The one-dimensional soft-Coulomb model of [H–H–He–H–H]³⁺

Three electrons on a continuous line repel by w(r) = 1/√(r² + 0.5625), in atomic units. Fixed nuclei of charges 1, 1, 2, 1 and 1 at x = −5, −1, 1.5, 3 and 5 attract each with v(x) = −1/√((x + 5)² + 0.5625) − 1/√((x + 1)² + 0.5625) − 2/√((x − 1.5)² + 0.5625) − 1/√((x − 3)² + 0.5625) − 1/√((x − 5)² + 0.5625). E is the lowest doublet, and E′ the lowest quartet. Nuclear repulsion is not included.

Bounds, including those on v, orbital energies and Onsager's cost, are rounded outwards (lower ones down, upper ones up). Gaps and the percentage recovered come from the printed numbers.

Cutting the line at ±11 with Neumann conditions can only lower E, and v ≥ −0.646 outside. With one, two or three electrons out there, their repulsion dropped and the rest bounded as below, the energy is at least −6.032 − 0.646 = −6.678, −3.450 − 2 × 0.646 = −4.742 or −3 × 0.646 = −1.938. So a lower bound for |x| < 11 holds on the whole line, up to −6.678.

At the nuclei, v(−5) = −4/3 − 1/√16.5625 − 2/√42.8125 − 1/√64.5625 − 1/√100.5625 = −2.109, v(−1) = −1/√16.5625 − 4/3 − 2/√6.8125 − 1/√16.5625 − 1/√36.5625 = −2.756, v(1.5) = −1/√42.8125 − 1/√6.8125 − 8/3 − 1/√2.8125 − 1/√12.8125 = −4.078, v(3) = −1/√64.5625 − 1/√16.5625 − 2/√2.8125 − 4/3 − 1/√4.5625 = −3.364 and v(5) = −1/√100.5625 − 1/√36.5625 − 2/√12.8125 − 1/√4.5625 − 4/3 = −2.625. Inside the cuts, orbitals 1 to 4 have energies of at least −3.450, −2.689, −2.309, −1.968. Dropping w gives E ≥ −2 × 3.450 − 2.689 = −9.589.

Onsager: w is positive definite, so the three electrons with countercharges 0.1, 0.5, 1.1, 0.7 and 0.3 at −5, −1, 1.5, 3 and 5 have energy ≥ 0, self-terms included. In place of their repulsion, v becomes −0.9/√((x + 5)² + 0.5625) − 0.5/√((x + 1)² + 0.5625) − 0.9/√((x − 1.5)² + 0.5625) − 0.3/√((x − 3)² + 0.5625) − 0.7/√((x − 5)² + 0.5625), at a cost of ½(3 + 0.1² + 0.5² + 1.1² + 0.7² + 0.3²)w(0) + 0.77w(1.5) + 0.21w(2) + 0.55w(2.5) + 0.33w(3.5) + 0.4w(4) + 0.15w(6) + 0.11w(6.5) + 0.07w(8) + 0.03w(10) ≤ 4.379. The new levels inside the cuts give E ≥ −2 × 1.535 − 1.217 − 4.379 = −8.666, recovering 49% of w's effect (about 1.88).

A preliminary trial state gives E ≤ −7.7. Bazley's inequality w ≥ P[P(w + c)⁻¹P]⁻¹P − c holds for any projection P and shift c > 0. If P keeps the orbital products with energy under the cutoff −7.7 + 3c, all others stay at or above −7.7, and a finite matrix gives the bound. Projected singly, the pairs in the orbitals (1,1,2), even or odd under exchange, would trade means for harmonic means:
pair | number | ⟨w⟩ | 1/⟨1/(w + 0.2)⟩ − 0.2
(1,1) even | 1 | 0.929 | 0.837
(1,2) odd | 1.5 | 0.660 − 0.132 ≈ 0.528 | 0.474
(1,2) even | 0.5 | 0.660 + 0.132 ≈ 0.792 | 0.673
First order is about −9.589 + 0.929 + 1.5 × 0.528 + 0.5 × 0.792 ≈ −7.472. The cutoff −7.1 keeps 35 doublets and gives −7.731. The best trial state's main configurations in the first eight orbitals have these uncertified weights.
orbitals | energy | in that matrix's lowest state | in the best trial state
(1,1,2) | −2 × 3.450 − 2.689 = −9.589 | 0.7406 | 0.7198
(1,1,4) | −2 × 3.450 − 1.968 = −8.868 | 0.1655 | 0.1693
(1,2,3) | −3.450 − 2.689 − 2.309 = −8.448 | 0.0842 | 0.0955
(1,3,4) | −3.450 − 2.309 − 1.968 = −7.727 | 0.0034 | 0.0053
(1,1,3) | −2 × 3.450 − 2.309 = −9.209 | 0.0029 | 0.0034
(2,2,4) | −2 × 2.689 − 1.968 = −7.346 | 0.0021 | 0.0029
(2,3,3) | −2.689 − 2 × 2.309 = −7.307 | 0.0005 | 0.0006
all others | – | 0.0008 | 0.0032

Rayleigh–Ritz with walls at ±11 gives upper bounds, and gaps are relative to w's effect, 1.88.
c | cutoff | Neumann states | lower | upper | gap | time
0.2 | −7.1 | 35 | −7.731 | −7.703 | 1.5% | 40 ms
0.5 | −6.2 | 89 | −7.719 | −7.707 | 0.64% | 40 ms
1 | −4.7 | 310 | −7.7129 | −7.7093 | 0.19% | 90 ms
2 | −1.7 | 1425 | −7.71087 | −7.71013 | 0.039% | 1.1 s
So −7.71087 ≤ E ≤ −7.71013. The trial state has ⟨Σw⟩ ≈ 1.62 and largest natural occupations 1.954, 0.996, 0.038, 0.011, with 0.01, 0.50, 1.34, 0.79 and 0.36 electrons nearest to x = −5, −1, 1.5, 3 and 5.

The same method encloses the other state.
state | bound without w (inside the cuts) | main orbitals and weight | lower | upper | minus E
lowest quartet | −8.448 | (1,2,3), 84% | −7.250440 | −7.250340 | [0.459690, 0.460530]

Moving the five nuclei gives:
spacings | nuclear repulsion | that plus E | E′ − E
3, 1.5, 0.5, 1 | 7.3204 | [−2.6921, −2.6906] | [1.1380, 1.1407]
3.5, 2, 1, 1.5 | 5.3584 | [−3.3482, −3.3461] | [0.71523, 0.71796]
4, 2.5, 1.5, 2 | 4.172394 | [−3.53848, −3.53773] | [0.459690, 0.460530]
4.5, 3, 2, 2.5 | 3.4077 | [−3.5653, −3.5621] | [0.31758, 0.32124]
5.5, 4, 3, 3.5 | 2.4926 | [−3.5233, −3.5165] | [0.17133, 0.17844]
So along this path the total has a local minimum between (4, 2.5, 1.5, 2) and (5.5, 4, 3, 3.5).